Making a bootstrap see the offset charge of a loop of four Josephson junctions

Superconducting islands 1, 2 and 3 and the ground, 0, are joined by the junctions 1–2, 1–3 (flux phase π), 2–0 (area 0.5) and 3–0. A junction of the default area, 1, has capacitance C and Josephson energy 0.25, in units of e²/2C. A further capacitance C joins each of 1–2 and 2–3. H = 4(n − g)ᵀc⁻¹(n − g) + V, where c is the capacitance matrix in units of C, nⱼ = −i ∂/∂φⱼ counts Cooper pairs, with no cut-off, the offset charges are g = (0.25, 0.5, 0), and
  V = −0.125 cos φ₂ − 0.25 cos φ₃ + 0.25 cos(φ₁ − φ₃) − 0.25 cos(φ₁ − φ₂).
Bound the ground energy E₀.

Bounds, including those on the charging energy, ε and the shift, are rounded outwards (lower ones down, upper ones up). Gaps and percentages come from the printed numbers.

Here c = [3, −2, −1; −2, 3.5, −1; −1, −1, 3], so the charging energy at g = 0 is (38n₁² + 56n₁n₂ + 44n₁n₃ + 32n₂² + 40n₂n₃ + 26n₃²)/9. With the offsets it is (304n₁² + 448n₁n₂ + 352n₁n₃ + 256n₂² + 320n₂n₃ + 208n₃² − 376n₁ − 368n₂ − 248n₃ + 139)/72. With uⱼ = exp(iφⱼ), n − g has the same commutators as n, so squares alone can't prove more than the ground energy at g = 0. But charges are integers, which makes each of these products P nonnegative:
  n₁(n₁ − 1), n₂(n₂ − 1), n₃(n₃ − 1), (n₁ + n₂)(n₁ + n₂ − 1), (n₁ + n₃)(n₁ + n₃ − 1), (n₂ + n₃)(n₂ + n₃ − 1), (n₁ − n₃)(n₁ − n₃ − 1), (n₁ − n₂)(n₁ − n₂ + 1), (n₂ − n₃)(n₂ − n₃ − 1), (n₁ + n₂ + n₃)(n₁ + n₂ + n₃ − 1)

Subtracting
  0.8n₂(n₂ − 1) + 0.1(n₁ + n₂)(n₁ + n₂ − 1) + 0.9(n₁ + n₂ + n₃)(n₁ + n₂ + n₃ − 1)
leaves the charging energy (1160n₁² + 1520n₁n₂ + 1112n₁n₃ + 632n₂² + 952n₂n₃ + 716n₃² − 1520n₁ − 1192n₂ − 916n₃ + 695)/360, which is at least 0.347 for all real n. Its offset can only raise the energy, so E₀ ≥ 0.347 + min ε, where ε is the local energy of any exp F under (290n₁² + 380n₁n₂ + 278n₁n₃ + 158n₂² + 238n₂n₃ + 179n₃²)/90 + V. Take
  F = 0.06 cos φ₂ + 0.11 cos φ₃ − 0.11 cos(φ₁ − φ₃) + 0.22 cos(φ₁ − φ₂)
  ∂₁F = 0.11 sin(φ₁ − φ₃) − 0.22 sin(φ₁ − φ₂)
  ∂₂F = −0.06 sin φ₂ + 0.22 sin(φ₁ − φ₂)
  ∂₃F = −0.11 sin φ₃ − 0.11 sin(φ₁ − φ₃)
  ε = (−83370 + 18128 cos φ₁ − 35400 cos φ₂ − 56200 cos φ₃ + 29800 cos(φ₁ − φ₃) − 150800 cos(φ₁ − φ₂) + 5688 cos 2φ₂ + 15708 cos(φ₂ + φ₃) + 23012 cos(φ₂ − φ₃) + 21659 cos 2φ₃ − 9372 cos(φ₁ + φ₂ − φ₃) − 9680 cos(φ₁ − 2φ₃) + 9680 cos(φ₁ − φ₂ + φ₃) − 308 cos(φ₁ − φ₂ − φ₃) − 8448 cos(φ₁ − 2φ₂) + 23111 cos(2φ₁ − 2φ₃) − 38720 cos(2φ₁ − φ₂ − φ₃) + 32912 cos(2φ₁ − 2φ₂))/1800000
A sum of squares proves ε ≥ −0.17, so E₀ ≥ 0.177. On the charge states (−1, 1, 1), (−1, 2, 0), (0, 1, −1), (0, 1, 0), (1, 0, 0), (1, 1, −1),
  H = [187/72, 0, 0, 0.125, 0, 0; 0, 211/72, 0, −0.125, 0, 0; 0, 0, 163/72, −0.125, 0, 0; 0.125, −0.125, −0.125, 0.375, −0.125, 0.125; 0, 0, 0, −0.125, 67/72, 0; 0, 0, 0, 0.125, 0, 187/72],
and the vector (−0.05, 0.05, 0.06, 1, 0.21, −0.05) gives E₀ ≤ 0.3218.

Level L imposes ⟨O†O⟩ ≥ 0 on products of up to L of V's exponentials, or up to L − 1 and one charge, and ⟨O†PO⟩ ≥ 0 on products of up to L − 1. The duals are checked exactly. The gap is the distance to the best upper bound, relative to the shift E₀(g) − E₀(0) ≈ 0.360.

L | free moments | lower bound without P | with P | gap | seconds
1 | 38 | −0.089 | 0.228 | 0.24 | 0.06
2 | 340 | −0.04680 | 0.31234 | 0.0021 | 6

A trial state with all |nⱼ| ≤ 9 gives E₀ ≤ 0.31308. At g = 0, the last bound without P and a similar trial state put E₀(0) in [−0.04680, −0.04661], so the shift lies in [0.35895, 0.35988].

kept at level 2 (selected cases) | lower bound | part of the full gain
no P | −0.0468 | 0%
only ⟨P⟩ ≥ 0 | 0.2890 | 93.5%
only single islands' P | 0.1917 | 66.4%
only P = n₁(n₁ − 1) | 0.0307 | 21.6%
only P = n₂(n₂ − 1) | 0.1880 | 65.4%
only P = n₃(n₃ − 1) | −0.0468 | 0%
only P = (n₁ + n₂)(n₁ + n₂ − 1) | 0.0509 | 27.2%
only P = (n₁ + n₃)(n₁ + n₃ − 1) | 0.0129 | 16.6%
only P = (n₂ + n₃)(n₂ + n₃ − 1) | 0.1331 | 50.1%
only P = (n₁ + n₂ + n₃)(n₁ + n₂ + n₃ − 1) | 0.1166 | 45.5%
everything | 0.3123 | 100%

The last optimum without P has ⟨n⟩ = g, and its least ⟨P⟩ is ⟨n₂(n₂ − 1)⟩ = −0.24, which no integer charge allows.

As the first offset varies:

g₁ | E₀, from level 2 and a trial state
0 | [0.7709, 0.7732]
0.1 | [0.55796, 0.55861]
0.2 | [0.37531, 0.37597]
0.3 | [0.26812, 0.26890]
0.4 | [0.23038, 0.23092]